An electron in a spherical shell with a metal core: local-energy bounds

In effective atomic units, H = −½∇² − 0.5/(r² − 1) acts in the 3D continuum region 1 < r < 3, with ψ = 0 on both walls. The potential is the attraction to the electron's image in a grounded metal core. Bound E, the lowest level with ℓ = 0, from both sides. Levels are counted within that sector.

Bounds are rounded outwards (lower ones down, upper ones up). Gaps come from the printed numbers.

Put r = 1 + 2x and write the radial function as f(x)/r. On 0 < x < 1,
  Hf = [−(x + x²)f″ − f]/(8x + 8x²).
The boundary conditions are f(0) = 0 and f(1) = 0. If f > 0 inside, E lies between the extremes of the local energy e = Hf/f (Barta). For e to stay finite, f needs f″(0) = −f′(0) and f″(1) = 0.

Degree 4 allows:
  f = x(1 − x)(6 + 3x − 4x²) = 6x − 3x² − 7x³ + 4x⁴,
  f′ = 6 − 6x − 21x² + 16x³,
  f″ = −6 − 42x + 48x²,
  (8x + 8x²)·Hf = 51x² + x³ − 52x⁴,
  e = (51 + 52x)/(48 + 72x − 8x² − 32x³).
Expand both polynomials in x^j(1 − x)^(3 − j):
j | numerator | denominator | ratio
0 | 51 | 48 | 1.063
1 | 205 | 216 | 0.949
2 | 257 | 280 | 0.918
3 | 103 | 80 | 1.288
The denominators are positive, so f has no other zero and e is a weighted mean of the ratios. Rows 2 and 3, rounded outwards, prove 0.917 ≤ E ≤ 1.288.

Degree 9 does better:
  f = x(1 − x)(742 + 371x − 440x² − 215x³ + 109x⁴ + 54x⁵ − 27x⁶ + 2x⁷) = 742x − 371x² − 811x³ + 225x⁴ + 324x⁵ − 55x⁶ − 81x⁷ + 29x⁸ − 2x⁹,
  f′ = 742 − 742x − 2433x² + 900x³ + 1620x⁴ − 330x⁵ − 567x⁶ + 232x⁷ − 18x⁸,
  f″ = −742 − 4866x + 2700x² + 6480x³ − 1650x⁴ − 3402x⁵ + 1624x⁶ − 144x⁷,
  (8x + 8x²)·Hf = 5979x² + 2977x³ − 9405x⁴ − 5154x⁵ + 5107x⁶ + 1859x⁷ − 1509x⁸ + 146x⁹,
  e = (5979 + 8956x − 449x² − 5603x³ − 496x⁴ + 1363x⁵ − 146x⁶)/(5936 + 8904x − 552x² − 5240x³ − 848x⁴ + 1304x⁵ + 216x⁶ − 200x⁷ + 16x⁸).
Expand both polynomials in x^j(1 − x)^(8 − j):
j | numerator | denominator | ratio
0 | 5979 | 5936 | 1.007244
1 | 56788 | 56392 | 1.007022
2 | 229655 | 227984 | 1.007329
3 | 514603 | 510848 | 1.007351
4 | 696744 | 691832 | 1.007100
5 | 582653 | 578528 | 1.007130
6 | 293690 | 291552 | 1.007333
7 | 81628 | 81056 | 1.007057
8 | 9604 | 9536 | 1.007131
Rows 1 and 3 prove 1.007022 ≤ E ≤ 1.007351. Subdivision sharpens that to 1.007119 ≤ E ≤ 1.007244, with e least near x = 0.96.

The next level in the sector is Δ ≈ 3.62 higher. Polynomials fitted to flatten e about a numerical solution's energy, checked exactly, give:
degree | lower | upper | gap/Δ | seconds
6 | 1.0024 | 1.0121 | 0.0027 | 0.008
8 | 1.007156 | 1.007253 | 2.7e-5 | 0.01
10 | 1.0072036 | 1.0072048 | 3.3e-7 | 0.01

At E ≈ 1.0072 the eigenfunction's series begins x − 0.5x² − 1.09x³ + 0.302x⁴ + 0.446x⁵, and f/742 begins x − 0.5x² − 1.09x³ + 0.303x⁴ + 0.437x⁵. The printed f of degree 9 has ⟨r⟩ ≈ 1.972, against 1.972 for the eigenfunction (both uncertified). Its bounds are 3.5e-5 Δ apart, while its mean energy agrees with E to 1e-8 Δ.

The sector's lowest level of H + gr² is concave in g, with slope ⟨r²⟩. Local-energy bounds put it above 1.04737 at g = 0.01, above 0.96692 at g = −0.01 and below 1.00721 at g = 0. The two chords give 4.016 ≤ ⟨r²⟩ ≤ 4.029.